The Neumann gap of a polyomino of 21 squares

· · A · B · · · ·
· · C D E F G H ·
I J K L M N O P Q
· R · S T U · · ·

With ∂ψ/∂n = 0 on the boundary of these 21 unit squares, the continuum −∇² has λ₁ = 0. Bound λ₂. How good are the upper bounds from its area and moments?

Bounds are rounded outwards (lower ones down, upper ones up). Widths and ratios come from the printed bounds.

Let m be the mean of ψ on a square. Over adjacent pairs, Σ(m − m′)² ≤ ∫|∇ψ|², and the variance within the squares is at most ∫|∇ψ|²/π². Adding the variances between and within them gives 1/λ₂ ≤ 1/a + 1/π², where a is the gap of the squares' graph Laplacian.

Dropping CK, DL, FN, GO, HP, ST and TU leaves a tree. Join every pair of squares by its path. By Cauchy–Schwarz, 21/a is at most the largest total length of the paths through one link.

link | smaller side | sizes | each side's summed distances to it | total length
EM | ABCDEFGH | 8, 13 | 13, 29 | 8×13 + 13×13 + 8×29 = 505
LM | IJKLRS | 6, 15 | 10, 34 | 6×15 + 15×10 + 6×34 = 444
MN | NOPQU | 5, 16 | 7, 38 | 5×16 + 16×7 + 5×38 = 382
KL | IJKR | 4, 17 | 5, 50 | 4×17 + 17×5 + 4×50 = 353
JK | IJR | 3, 18 | 2, 67 | 3×18 + 18×2 + 3×67 = 291
NO | OPQ | 3, 18 | 3, 55 | 3×18 + 18×3 + 3×55 = 273
DE | ACD | 3, 18 | 3, 49 | 3×18 + 18×3 + 3×49 = 255
EF | FGH | 3, 18 | 3, 49 | 3×18 + 18×3 + 3×49 = 255
OP | PQ | 2, 19 | 1, 73 | 2×19 + 19×1 + 2×73 = 203
CD | AC | 2, 19 | 1, 67 | 2×19 + 19×1 + 2×67 = 191
FG | GH | 2, 19 | 1, 67 | 2×19 + 19×1 + 2×67 = 191
PQ | Q | 1, 20 | 0, 92 | 20 + 92 = 112
AC | A | 1, 20 | 0, 86 | 20 + 86 = 106
GH | H | 1, 20 | 0, 86 | 20 + 86 = 106
IJ | I | 1, 20 | 0, 86 | 20 + 86 = 106
JR | R | 1, 20 | 0, 86 | 20 + 86 = 106
NU | U | 1, 20 | 0, 60 | 20 + 60 = 80
LS | S | 1, 20 | 0, 58 | 20 + 58 = 78
BE | B | 1, 20 | 0, 54 | 20 + 54 = 74
MT | T | 1, 20 | 0, 49 | 20 + 49 = 69

So a ≥ 21/505 and λ₂ ≥ 0.0414. The full Laplacian has the diagonal (1, 1, 3, 3, 4, 3, 3, 2, 1, 3, 3, 4, 4, 4, 3, 3, 1, 1, 2, 3, 2). With 0.135 taken off it, the pivots are 0.865, 0.865, 1.71, 2.28, 2.27, 2.42, 2.45, 1.46, 0.865, 1.71, 1.51, 2.17, 2.47, 2.65, 1.70, 1.08, −0.063, 0.222, 1.87, 2.30, 0.0016. Only Q's is negative, so a > 0.135 and λ₂ ≥ 0.133. From above, try a bilinear ψ with these corner values:

  ·   ·  10  10  −2  −1   ·   ·   ·   ·
  ·   ·  10   9   1  −3 −10 −15 −17   ·
 22  20  13   8   2  −4 −10 −15 −18 −20
 22  20  17   6   1  −4  −8 −15 −19 −20
  ·  20  20   2   1  −3  −5   ·   ·   ·

Summed from A to U, ∫|∇ψ|² = (4 + 40 + 76 + 298 + 154 + 256 + 150 + 40 + 24 + 190 + 426 + 196 + 184 + 160 + 226 + 76 + 16 + 36 + 94 + 124 + 82)/6 = 1426/3, ∫ψ² = (3424 + 70 + 3634 + 1048 + 112 + 1768 + 5700 + 9526 + 15888 + 11116 + 4560 + 748 + 148 + 1600 + 5296 + 10138 + 13348 + 13356 + 268 + 118 + 940)/36 = 51403/18 and ∫ψ = 1/2. Without its mean, ψ gives λ₂ ≤ 0.167. On triangles of diameter h, Crouzeix–Raviart elements with Liu's correction, and conforming linear ones, give these lower and upper bounds:

h | edges | lower | upper | width/upper | time
1 | 141 | 0.141 | 0.169 | 17% | 9 ms
1/2 | 534 | 0.149 | 0.160 | 6.9% | 20 ms
1/4 | 2076 | 0.1524 | 0.1567 | 2.7% | 30 ms
1/8 | 8184 | 0.1537 | 0.1554 | 1.1% | 0.3 s (also bounding λ₃ to λ₆)

From the picture's lower left corner, the centroid is (185/42, 25/14), the variances of x and y are 8027/1764 and 505/588, and their covariance is 6/49. So x, less its mean, gives λ₂ ≤ 0.220, which is 1.4 times the table's 0.1554. The disc of equal area (Szegő–Weinberger) gives 1.8412²π/21 ≤ 0.508, or 3.3 times.